Casimir bounds for spins 1 on a pentagonal prism

All 10 sites have spin s = 1. H = Σ J Sᵢ·Sⱼ over 15 bonds:
J = 4 on 1–2, 1–5, 2–3, 3–4, 4–5, 6–7, 6–10, 7–8, 8–9, 9–10
J = −1 on 1–6, 2–7, 3–8, 4–9, 5–10
Bound E₀, the lowest of its 59,049 energies, by splitting H into solvable pieces.

Bounds are rounded outwards (lower ones down, upper ones up). Gaps, the slack and its shares come from the printed numbers.

If H is a sum of pieces, E₀ is at least the sum of their lowest eigenvalues. S(A) sums the spins on the sites A, so S(A)² = Σ s(s+1) + 2Σ Sᵢ·Sⱼ. Two such spins of sizes a and b, coupled to c (written a ⊗ b → c), have S(A)·S(B) = [c(c+1) − a(a+1) − b(b+1)]/2. Images are under the 20 symmetries generated by (2 5)(3 4)(7 10)(8 9), (1 2 3 4 5)(6 7 8 9 10) and (1 6)(2 7)(3 8)(4 9)(5 10).

Minimizing each bond, E₀ ≥ −10×4×1×(1 + 1) − 5×1×1 = −85. That would need S₁·S(2,5) = −2×2 = −4, below its minimum −3.

A star is a site with some of its neighbours. A linear program shares the couplings among stars:
  2 S₁·S(2,5) ≥ −2×1×(2 + 1) = −6 [10 images]
  −S₁·S₆ ≥ −1×1 = −1; likewise S₂·S₇, S₃·S₈, S₄·S₉ and S₅·S₁₀
Pairs in several pieces get their full J: 2×2 = 4 on 1–2 (and pairs equivalent by symmetry). So E₀ ≥ −10×6 − 5×1 = −65. Bicliques such as S(1,7)·S(2,6) gain nothing.

S(A)², S(B)² and S(A)·S(B) commute, so mixed pieces are solvable too, bonded or not:
  (16/9) S₁·S(2,5) + (4/9) S(2,5)² is least at 1 ⊗ 2 → 1: (16/9)×(−3) + (4/9)×6 = −8/3 [10 images]
  −(4/9) S₁·S(3,4) + (2/9) S(3,4)² is least at 1 ⊗ 1 → 2: −(4/9)×1 + (2/9)×2 = 0 [10 images]
  −S₁·S₆ ≥ −1×1 = −1; likewise S₂·S₇, S₃·S₈, S₄·S₉ and S₅·S₁₀
Pairs in several pieces get their full J: 2×16/9 + 4/9 = 4 on 1–2; 8/9 − 2×4/9 = 0 on 1–3 (and pairs equivalent by symmetry). Subtract the squares' s(s+1) terms, (40/3)×2 = 80/3. So E₀ ≥ −10×8/3 − 5×1 − 80/3 = −175/3.

Any state's mean energy bounds E₀ from above. A collinear state with 2, 4, 7, 9 down frustrates 1–5, 6–10 and gives −8×4 − 5×1 + 2×4 = −29. In a coupled state Sᵢ acts as gᵢS(A) (projection theorem), with g = 1 at first. Joining A to B adds the energy K times the product S(A)·S(B), where K = Σ J gᵢgⱼ over the bonds between them:
  Align S(2,4) to 2: g = 1/2.
  Align S(7,9) to 2: g = 1/2.
  S₁ with S₅, 1 ⊗ 1 → 1: product (2 − 2 − 2)/2 = −1, K = 4, energy −4; g scales by 1/2 and 1/2.
  S(1,5) with S₃, 1 ⊗ 1 → 2: product (6 − 2 − 2)/2 = 1, K = 0, energy 0; g scales by 1/2 and 1/2.
  S₆ with S₁₀, 1 ⊗ 1 → 1: product (2 − 2 − 2)/2 = −1, K = 4, energy −4; g scales by 1/2 and 1/2.
  S(6,10) with S₈, 1 ⊗ 1 → 2: product (6 − 2 − 2)/2 = 1, K = 0, energy 0; g scales by 1/2 and 1/2.
  S(1,3,5) with S(2,4), 2 ⊗ 2 → 0: product (0 − 6 − 6)/2 = −6, K = 2×4×(1/4)×(1/2) + 2×4×(1/2)×(1/2) = 3, energy −18.
  S(6,8,10) with S(7,9), 2 ⊗ 2 → 0: product (0 − 6 − 6)/2 = −6, K = 2×4×(1/4)×(1/2) + 2×4×(1/2)×(1/2) = 3, energy −18.
So E₀ ≤ −2×4 − 2×18 = −44, with S = 0.

method | certified E₀ | relative gap to −53.601
15 bonds | ≥ −85.000 | 59%
+ 40 stars | ≥ −65.000 | 21%
+ 5 bicliques | ≥ −65.000 | 21%
25 pieces as above | ≥ −58.334 | 8.8%
SDP, ⟨O†O⟩ ≥ 0 for O linear in the spins (5 moments, <0.1 s) | ≥ −74.722 | 39%
SDP, O quadratic (76 moments, 0.1 s) | ≥ −54.679 | 2.0%
collinear | ≤ −29.000 | 46%
coupled | ≤ −44.000 | 18%
matrix-product state (51 multiplets kept, S = 0, 0.7 s) | ≤ −53.601 | 0

Uncertified ⟨Sᵢ·Sⱼ⟩, averaged over images, in the matrix-product state (coupled state in brackets): −1.278 (−1.100) on 1–2, 0.499 (0.000) on 1–6. The last split's slack, −53.601 + 58.334 = 4.733, divides among its pieces by how far their means in that state (from unrounded correlations) exceed their minima:
piece | mean | minimum | share with images
−S₁·S₆ | −0.50 | −1 | 53%
(16/9) S₁·S(2,5) + (4/9) S(2,5)² | −2.492 | −8/3 | 37%
−(4/9) S₁·S(3,4) + (2/9) S(3,4)² | 0.049 | 0 | 10%